Closed-walk bounds for the Γ-matrix Kitaev model on a modulated square lattice, K = (3, 2, 1)

Spins 3/2, each with five anticommuting Hermitian matrices Γ that square to 1, sit on an infinite square lattice with a periodic pattern of couplings. Its 2D cell has five sites (A1, A2, B, C1, C2), and B(1,0) is B shifted by (1,0) cells. Each cell's ten bonds form three symmetry classes:
class 1, K₁ = 3: A1–B, A1–B(1,0), A2–B, A2–B(−1,0) (making one-dimensional strands)
class 2, K₂ = 2: A1–C1, A1–C1(1,0), A2–C2(0,−1), A2–C2(−1,−1) (making chains)
class 3, K₃ = 1: C1–C2, C1–C2(−1,0) (making chains)
A site uses a different Γ for each of its bonds in H = Σ K ΓᵢΓⱼ. Bound the ground-state energy per site, e, without assuming a flux sector.

Bounds are rounded outwards (lower ones down, upper ones up), and any percentage after “over” down. Gaps come from the printed bounds.

Kitaev's mapping turns H into free Majorana fermions with conserved bond signs uᵢⱼ = −uⱼᵢ = ±1. For the best signs, e = −⟨|ε|⟩/2, averaged over the eigenvalues ε of Mᵢⱼ = iKuᵢⱼ. Row sums show |ε| ≤ 12. The moments μₙ = ⟨εⁿ⟩ count closed walks, and odd loops cancel against their reverses. Let w₁, w₂, w₃, w₄, w₅, w₆ be the mean product of iu around these loops, from −1 (π flux) to 1:
w₁: A1–B–A2(1,0)–B(1,0), one square a cell
w₂: A2–B–A2(1,0)–C2(0,−1), two squares a cell
w₃: A1–C1–C2–C1(1,0), two squares a cell
w₄: A1–B–A2–C2(0,−1)–A2(1,0)–B(1,0), four hexagons a cell
w₅: A1–C1–C2–C1(1,0)–A1(1,0)–B(1,0), four hexagons a cell
w₆: A1–C1–C2(−1,0)–A2(0,1)–C2–C1(1,0), two hexagons a cell
With ΣK² = 26 at A1, 36 at B and 10 at C1,
  μ₂ = 108/5
  μ₄ = 4916/5 + (648/5)w₁ + (576/5)w₂ + (64/5)w₃
  μ₆ = 274056/5 + (85536/5)w₁ + (62208/5)w₂ + (4416/5)w₃ + (15552/5)w₄ + (1728/5)w₅ + (384/5)w₆
  μ₈ = 16702924/5 + 1656288w₁ + (5445504/5)w₂ + 61056w₃ + 518400w₄ + (216576/5)w₅ + 7680w₆ + (692256/5)v
where −1 ≤ v ≤ 1 averages the 45 further loops a cell that 8 steps can trace.

Cauchy–Schwarz gives e ≥ −√μ₂/2 ≥ −2.3238. An even polynomial that touches t = |ε| from above at 3 and 7 uses more:
  53361 + 9223t² − 137t⁴ + t⁶ − 42000t = (t − 3)²(t − 7)²(121 + 20t + t²) ≥ 0.
Averaging gives 42000⟨|ε|⟩ ≤ 863453/5 − 648w₁ − (16704/5)w₂ − (4352/5)w₃ + (15552/5)w₄ + (1728/5)w₅ + (384/5)w₆, which is at most 905413/5, at w₁ = −1, w₂ = −1, w₃ = −1, w₄ = 1, w₅ = 1 and w₆ = 1. So e ≥ −905413/420000 > −2.1558.

For a trial sector, take u = 1 along each bond as listed, but −1 on A2–C2(0,−1), C1–C2, A1(0,1)–B(0,1), A2(0,1)–B(0,1) and A1(0,1)–C1(1,1), repeated by (2,0) and (1,−1). Then w₁ = −1, w₂ = −1, w₃ = −1, w₄ = 1, w₅ = 1 and w₆ = 1, and this sector has μ₄ = 3628/5 and μ₆ = 27912. Hölder's inequality gives e ≤ −√(μ₂³/μ₄)/2 ≤ −1.8633, and polynomials under |ε| of degree 8 and 60 give −2.0566 and −2.1154. An uncertified band sum is −2.1158.

Any even polynomial above |ε| on [0, 12] bounds e from below once every loop is given its worst flux. A linear program picks one of each degree, and Sturm's theorem checks it. The last two columns describe the uncertified optimum, and like the gap they use the loop relations.
degree | loop types | e ≥ | with loop relations | relative gap to −2.1154 | touches at t | w₁, w₂, w₃, w₄
2 | 0 | −2.3238 | −2.3238 | 9.9% | 4.6 | –
4 | 3 | −2.2715 | −2.2715 | 7.4% | 4.4, 12.0 | −1, −1, −1
6 | 6 | −2.1526 | −2.1475 | 1.5% | 2.9, 6.5 | −0.93, −0.93, −1, 1
8 | 26 | −2.1526 | −2.1436 | 1.3% | 2.7, 6.3, 12.0 | −1, −1, −1, 1
10 | 82 | −2.1526 | −2.1331 | 0.84% | 2.4, 5.7, 7.0 | −0.98, −0.98, −1, 1
Loops of types 1 and 2 merge into one of type 4, whose sign is their product. That relation requires w₁ − w₂ + w₄ ≤ 1. Without the relations, the optimum at degree 6 has w₁ = −0.69, w₂ = −1 and w₄ = 1, which makes the left side 1.31.

The best lower bound is the table's entry for degree 10 with loop relations, from a separate polynomial that isn't printed. So −2.1331 ≤ e ≤ −2.1154. At degree 10 with the loop relations, w₁ ≥ −0.65 would force e ≥ −2.1148, so over 82% of those squares have π flux; and w₂ ≥ −0.74 would force e ≥ −2.1147, so over 87% of those squares have π flux; and w₃ ≥ −0.21 would force e ≥ −2.1153, so over 60% of those squares have π flux. Only w₁, w₂ and w₃ were tested in this way.